Ground state of 28 particles with the logarithmic repulsion −ln r on a prolate spheroid

28 identical classical particles lie on the spheroid ρ² + (z/1.5)² = 1 (ρ is the distance from the z axis). Each of the 378 pairs adds v = −ln r, with r the straight-line distance. Enclose the lowest energy E₀ over all configurations.

Bounds are rounded outwards (lower ones down, upper ones up). Gaps come from the printed bounds.

The tangent in r² at r = 2.16 gives v ≥ −0.27011 − 0.10717r² (rounded outwards). All points lie in a ball of squared radius 2.25, so Σ_pairs r² ≤ 1764, and E₀ ≥ −292. A regular 28-gon at ρ = 1 has the distances 0.224, 0.445, 0.661, 0.868, 1.064, 1.247, 1.414, 1.564, 1.693, 1.802, 1.888, 1.95, 1.987, 2. Unrounded, they give v = 1.50, 0.810, 0.415, 0.142, −0.0621, −0.221, −0.347, −0.447, −0.527, −0.589, −0.635, −0.668, −0.687, −0.693, so E₀ ≤ −46.

The best of 600 numerical descents (point group C2), with its particles grouped by place on the meridian, and with distances and energies from the unrounded positions:
particles | ρ | z | azimuths φ (°) | nearest r | Σv within
1 | 0.192 | 1.472 | 175 | 0.526 | 0
2 | 0.37 to 0.38 | 1.39 to 1.4 | 45 311 | 0.527 | 0.61
2 | 0.56 to 0.57 | 1.23 to 1.24 | 115 232 | 0.54 to 0.55 | 0.04
4 | 0.72 to 0.83 | 0.84 to 1.04 | 0 62 175 286 | 0.64 to 0.74 | −1.03
3 | 0.93 to 0.97 | 0.39 to 0.56 | 121 232 327 | 0.77 to 0.83 | −1.39
2 | 0.996 | 0.13 to 0.14 | 22 180 | 0.92 to 0.94 | −0.67
2 | 0.996 | −0.14 to −0.13 | 76 278 | 0.92 to 0.94 | −0.67
3 | 0.93 to 0.97 | −0.56 to −0.39 | 131 226 336 | 0.77 to 0.83 | −1.39
4 | 0.72 to 0.83 | −1.04 to −0.84 | 36 98 172 282 | 0.64 to 0.74 | −1.03
2 | 0.56 to 0.57 | −1.24 to −1.23 | 225 342 | 0.54 to 0.55 | 0.04
2 | 0.37 to 0.38 | −1.4 to −1.39 | 53 147 | 0.527 | 0.61
1 | 0.192 | −1.472 | 283 | 0.526 | 0
Pairs between rows add −158.72. The total, verified and rounded up, gives E₀ ≤ −163.60.

Let K(x, x′) = Σ_m K_m(s, s′) cos m(φ − φ′), s being the place on the meridian. If each K_m is a positive semidefinite form in a few functions of s, then Σ_ij K, with i = j included, is a sum of squares. Subtracting it and sharing the one-body terms among the pairs gives E₀ ≥ 378 min [v − 2K(x, x′) + W(x) + W(x′)] with W = −K(x, x)/27. With functions adapted to the trial configuration above, a semidefinite program picks K at sampled positions, and the minimum is then bounded rigorously on small cells that cover all positions. Its dual, the relaxed optimum, is a pair distribution that no configuration need have. The table gives its (uncertified) particle count and mean z in zones cut midway between the rows above, omitting zones with under 0.01 and merging neighbours whose means nearly coincide. Gaps are relative to 28a|v′(a)| = 28.0, with a = 0.678 the median nearest distance.
functions for m = 0, 1, … | relaxed optimum | lower bound | gap | seconds
6 3 2 | 0.06 at 1.48, 6.47 at 1.35, 0.95 at 1.26, 0.22 at 1.01, 6.21 at 0.4, 0.09 at 0.08, 0.35 at −0.24, 5.9 at −0.4, 0.13 at −0.98, 7.56 at −1.33, 0.06 at −1.48 | −175.4 | 42% | 4.1
7 5 4 2 1 | 1.69 at 1.46, 2.36 at 1.4, 0.48 at 1.27, 5.74 at 0.9, 2.2 at 0.4, 3.05 at ≈0, 2.39 at −0.43, 5.46 at −0.91, 0.54 at −1.24, 4.09 at −1.42 | −167.01 | 12% | 5.4
10 8 7 5 4 2 1 | 1.57 at 1.49, 0.81 at 1.36, 3.4 at 1.23, 3.07 at 0.94, 3.96 at 0.47, 1.21 at 0.11, 1.22 at −0.11, 3.97 at −0.48, 3.14 at −0.94, 3.43 at −1.24, 0.71 at −1.36, 1.51 at −1.49 | −164.23 | 2.3% | 6.5
13 11 10 9 8 6 5 4 2 1 | 1.14 at 1.48, 1.74 at 1.37, 2.14 at 1.25, 4.27 at 0.92, 2.8 at 0.48, 1.96 at 0.11, 1.81 at −0.12, 2.91 at −0.49, 4.19 at −0.92, 2.16 at −1.25, 1.76 at −1.38, 1.12 at −1.48 | −163.78 | 0.64% | 19
13 12 12 11 9 8 7 5 4 2 1 | 0.95 at 1.49, 2.16 at 1.38, 1.84 at 1.24, 3.88 at 0.95, 3.41 at 0.5, 1.8 at 0.1, 1.66 at −0.1, 3.48 at −0.5, 3.84 at −0.95, 1.89 at −1.23, 2.14 at −1.38, 0.95 at −1.49 | −163.76 | 0.57% | 31

Of the best kernel's gap of 0.16 (with shares from unrounded values), 21% is the trial's Σ_ij K, led by m = 3 (8%) and m = 2 (3%). Passing from sampled positions to whole cells loses 46%, and the rest is pairs above the minimum.

The number n of particles with |z| < 1.5 cos(11π/32) ≈ 0.707 is 10 in the trial and 10.49 in the best kernel's relaxed optimum. Adding up the table's zones by their means would give 10.35, but the cut runs through a zone. Once n is fixed, pairs with two, one or no particles there can have separate minima. For n = 10 a new kernel gives 45 × (−0.43313) + 180 × (−0.43314) + 153 × (−0.43321) ≥ −163.74. One more kernel is made for n = 0 to 9 together and one for n = 11 to 28 together (41 s in all), and each n takes the best bound from any kernel, the earlier ones included:
n | E, at least
0 to 5 | −163.75
6 to 13 | −163.74
14 to 21 | −163.73
22 to 28 | −163.72
No value of n is ruled out. In all, −163.75 ≤ E₀ ≤ −163.60, a gap of 0.54% against the tangent's 459%.